Ranking 4 shapes of H₆⁵⁺

Shape I: Sites 1–6 are fixed at (0,0,0), (0,2,0), (1,1,0), (2,1,1), (3,0,1) and (3,2,1), in units of 1.1/√2.
Shape II: Sites 1–6 are fixed at (0,0,1), (0,1,0), (0,1,2), (1,1,1), (2,1,0) and (2,2,1), in units of 1.1/√2.
Shape III: Sites 1–6 are fixed at (0,1,1), (1,0,1), (1,1,0), (1,1,2), (1,2,3) and (2,1,3), in units of 1.1/√2.
Shape IV: Sites 1–6 are fixed at (0,0,1), (0,1,0), (0,2,1), (1,0,2), (1,2,2) and (2,1,2), in units of 1.1/√2.
Each site holds a proton. An electron in ℝ³ has H = −½Δ − Σ Zᵢ/rᵢ in atomic units, Zᵢ being the 6 charges and rᵢ its distances to them. How do I, II, III and IV rank by the ground energy E, and by E + U with the nuclear repulsion U?

Bounds are rounded outwards (lower ones down, upper ones up). Differences and the percentage come from the printed bounds.

First, each one's point group, its repulsion, and the upper bound from an atomic orbital exp(−Zᵢrᵢ) on the best site:
I (C₂h): U = 5/1.1 + 2/√2.42 + 4/√3.63 + 2/√6.05 + 2/√8.47 is in [9.4308, 9.4309]. Site 3 feels the potential 3/1.1 + 2/1.91 ≈ 3.77, and gives E ≤ −3.57.
II (C₁): U = 8/1.1 + 2/√2.42 + 3/√3.63 + 2/2.2 is in [11.0420, 11.0421]. Site 4 feels the potential 5/1.1 ≈ 4.55, and gives E ≤ −3.98.
III (Cs): U = 8/1.1 + 1/√2.42 + 2/√3.63 + 2/2.2 + 2/√6.05 is in [10.6874, 10.6875]. Site 4 feels the potential 4/1.1 + 1/1.56 ≈ 4.28, and gives E ≤ −3.85.
IV (C₂v): U = 6/1.1 + 2/√2.42 + 6/√3.63 + 1/2.2 is in [10.3439, 10.3440]. Site 1 feels the potential 2/1.1 + 1/1.56 + 2/1.91 ≈ 3.51, and gives E ≤ −3.44.

By Lieb's monotonicity theorem, E can't fall if none of the 15 distances shrinks. No matching of equal nuclei does that for any two of I, II, III and IV.

Write E = −k²/2. Relative to −½Δ + k²/2, each k/rᵢ has the eigenvalue 1/n on the nth shell of Sturmians (hydrogen orbitals with exponent k) about its site. Raising these to 1/(N+1) past shell N can only strengthen the attraction, and dropping them only weaken it, so finite matrices enclose E (Birman–Schwinger). The table has these enclosures, and how many of the 6 pairs they order.
N | I | II | III | IV | by E | by E+U | time
2 | [−4.63, −2.97] | [−5.03, −3.59] | [−4.94, −3.41] | [−4.75, −3.30] | 0 | 0 | 0.1 s
4 | [−4.22, −4.04] | [−4.774, −4.685] | [−4.61, −4.47] | [−4.448, −4.353] | 6 | 6 | 0.1 s
6 | [−4.192, −4.159] | [−4.760, −4.739] | [−4.589, −4.563] | [−4.431, −4.407] | 6 | 6 | 0.5 s
8 | [−4.187, −4.173] | [−4.7554, −4.7464] | [−4.585, −4.574] | [−4.4260, −4.4165] | 6 | 6 | 2.1 s

With the best bounds above, the differences in E are III − II in [0.161, 0.182], IV − III in [0.148, 0.169] and I − IV in [0.229, 0.253]. So II < III < IV < I. The widest enclosure is 2.5% of the least difference between II and I, 0.5594. The single orbitals wrongly put I below IV. The differences in E + U are IV − I in [0.660, 0.684], III − IV in [0.174, 0.196] and II − III in [0.173, 0.194]. So I < IV < III < II.